Weighted cluster bounds for the Hubbard model on the dimerized chain at n = 1

Spin-½ electrons move on an infinite one-dimensional lattice with sites A and B in each cell. Each cell's bonds, with the far end's cell offset in brackets, are of two types:
  α (strong): A–B, with t = 1
  β (weak): B–A(1), with t = 0.7
Each site has two bonds.

  H = −Σ_bonds t T_ij + Σ_sites (U/2) q_i²,

with T_ij = Σ_σ (c†_iσ c_jσ + h.c.) and q_i = n_i − 1. Here U = 10. There is n = 1 electron per site, and e is the ground-state energy per site. How well do clusters of 2 to 8 sites, and stars, bound e from below?

Bounds are rounded outwards (lower ones down, upper ones up), and levels are rounded down unless marked “about”. Unless stated otherwise, gaps and percentages come from the printed numbers.

Single bonds. Sharing each site's terms equally among its bonds writes H as a sum of two-site operators h.
  α, 1 per cell: h = −T_12 + 2.5(q_1² + q_2²). Its covalent and even ionic singlets form [[0, −2], [−2, 5]]. With N = 0 to 4 electrons the lowest levels are 5, 1.5, 2.5 − 0.5√41 ≥ −0.7016, 1.5 and 5.
  β, 1 per cell: h = −0.7 T_12 + 2.5(q_1² + q_2²). Its covalent and even ionic singlets form [[0, −1.4], [−1.4, 5]]. The levels are 5, 1.8, 2.5 − 0.1√821 ≥ −0.3654, 1.8 and 5.
The minima add, so e ≥ [−0.7016 − 0.3654]/2 = −0.5335.

Stars. Give each site its own terms and half of each of its bonds. Its neighbours then enter through a single orbital 2, with hopping ½√(Σt²).
  Σt² = 1² + 0.7², so h = −√0.3725 T_12 + 5 q_1², with lowest levels 5, 2.5 − 0.05√2649 ≥ −0.0735, 2.5 − 0.3√86 ≥ −0.2821, 2.5 − 0.05√2649 ≥ −0.0735 and 5 for N = 0 to 4.
So e ≥ 2 × (−0.2821)/2 = −0.2821.

Upper bounds come from trial states. Uncorrelated sites, filled at random so as to minimize just the on-site terms, have energy 0. A Hartree–Fock state (local spins up to 0.49, hardly any net spin) gives e ≤ −0.148020. Matrix-product states of bond dimension 16 and 40 give e ≤ −0.221992 and −0.221998. A gap is the distance from a lower bound to −0.221998, relative to the energy 0.221998 gained over the uncorrelated sites.

Anderson's clusters. Averaging a ground state over the lattice's symmetries keeps its energy and gives equivalent terms equal means. All sites are equivalent. So if a cluster operator h has the same total coefficient, for each type of term, as one cell of H, then 2e = ⟨h⟩, which is at least the lowest level λ of h over all sectors of particle number and Sᶻ. Particle–hole symmetry makes a chemical potential unnecessary. A cluster's means refer to the lowest state of h, or to a mixture if there are several. The table gives the lower bound on e when each total is shared equally, and when the shares are optimized. Sites are named by position, so B1 is site B of cell 1.
row | sites | bonds | largest sector | equal weights | optimized | gap | seconds
(a) | A0 B0 A1 | 1α 1β | 9 | −0.328852 | −0.248207 | 12% | <0.1
(b) | A0 B0 A1 B1 | 2α 1β | 36 | −0.281335 | −0.234292 | 5.5% | <0.1
(c) | A0 B0 A1 B1 A2 | 2α 2β | 100 | −0.276509 | −0.223951 | 0.88% | 0.1
(d) | A0 B0 A1 B1 A2 B2 | 3α 2β | 400 | −0.247266 | −0.223504 | 0.68% | 0.2
(e) | A0 B0 A1 B1 A2 B2 A3 | 3α 3β | 1225 | −0.258493 | −0.222384 | 0.17% | 1
(f) | A0 B0 A1 B1 A2 B2 A3 B3 | 4α 3β | 4900 | −0.237580 | −0.222368 | 0.17% | 8
With equal weights (e) loses to some smaller cluster. Optimized, (b) with 4 sites beats every equal-weight row.

Number the sites as listed, from 1. Row (a) has bonds α 12, β 23. Its optimized weights round to
  h = −T_12 − 0.7 T_23 + 1.54 q_1² + 8.49 q_2² − 0.03 q_3².
With 0, 1, 2, … electrons the lowest levels are about 10.00, 1.31, −0.492, −0.497, −0.492, 1.31, 10.00. The proved minimum gives e ≥ −0.496502/2 = −0.248251. A separate certificate, not shown, has less rounded coefficients, and its own minimum over all particle numbers gives −0.248207.

Row (c) has bonds α 12 34, β 23 45. Its optimized weights round to
  h = −0.17 T_12 − 0.83 T_34 − 0.42 T_23 − 0.28 T_45 + 0.02 q_1² + 1.67 q_2² + 4.33 q_3² + 3.98 q_4².
The levels are about 10.00, 4.96, 1.28, −0.38, −0.443, −0.448, −0.443, −0.38, 1.28, 4.96, 10.00. The proved minimum gives e ≥ −0.448055/2 ≥ −0.224028. A separate certificate with less rounded coefficients gives −0.223951.

Row (d) has bonds α 12 34 56, β 23 45. Its optimized weights round to
  h = −0.19(T_12 + T_56)/2 − 0.81 T_34 − 0.7(T_23 + T_45)/2 − 0.02(q_1² + q_6²)/2 + 1.95(q_2² + q_5²)/2 + 8.07(q_3² + q_4²)/2.
The levels are about 10.00, 5.12, 1.53, 0.54, −0.429, −0.433, −0.447, −0.433, −0.429, 0.54, 1.53, 5.12, 10.00. The proved minimum gives e ≥ −0.447021/2 ≥ −0.223511. A separate certificate with less rounded coefficients gives −0.223504.

Row (e) has bonds α 12 34 56, β 23 45 67. In its certificate, h is the sum over rows of the coefficient times the average of the operators.
operators | equal share | mean at equal shares (uncertified) | optimized coefficient, rounded
T_ij on α bonds, total −1:
  T_12 | 1/3 | 0.83 | −0.031
  T_34 | 1/3 | 0.82 | −0.501
  T_56 | 1/3 | 0.77 | −0.468
T_ij on β bonds, total −0.7:
  T_23 | 1/3 | 0.23 | −0.181
  T_45 | 1/3 | 0.24 | −0.37
  T_67 | 1/3 | 0.32 | −0.149
q_i², total 10:
  q_1² | 1/7 | 0.05 | −0.006
  q_2² | 1/7 | 0.05 | 0.318
  q_3² | 1/7 | 0.05 | 2.244
  q_4² | 1/7 | 0.05 | 2.767
  q_5² | 1/7 | 0.05 | 2.614
  q_6² | 1/7 | 0.06 | 2.065
  q_7² | 1/7 | 0.01 | −0.002
The levels are about 10.00, 6.71, 3.91, 1.78, −0.12, −0.442, −0.445, −0.445, −0.445, −0.442, −0.12, 1.78, 3.91, 6.71, 10.00. The proved minimum gives e ≥ −0.444775/2 ≥ −0.222388. A separate certificate with less rounded coefficients gives −0.222384. Equal weights let ⟨T_67⟩ exceed ⟨T_23⟩ by 0.09, and the optimum brings both to about 0.20. Site 1 ends up nearly unused.

Reweighting (e) gains 0.036109, or 99% of its gap at equal weights. By the unrounded bounds of separate runs, reweighting only q_i² gives 76% of that gain and only T_ij gives 2%.

Result: −0.222368 ≤ e ≤ −0.221998, a gap of 0.17%. The lower bound comes from row (f), by a separate certificate that is not shown. The best mean-field energy found, −0.148020, is too high by 0.073978 to 0.074348.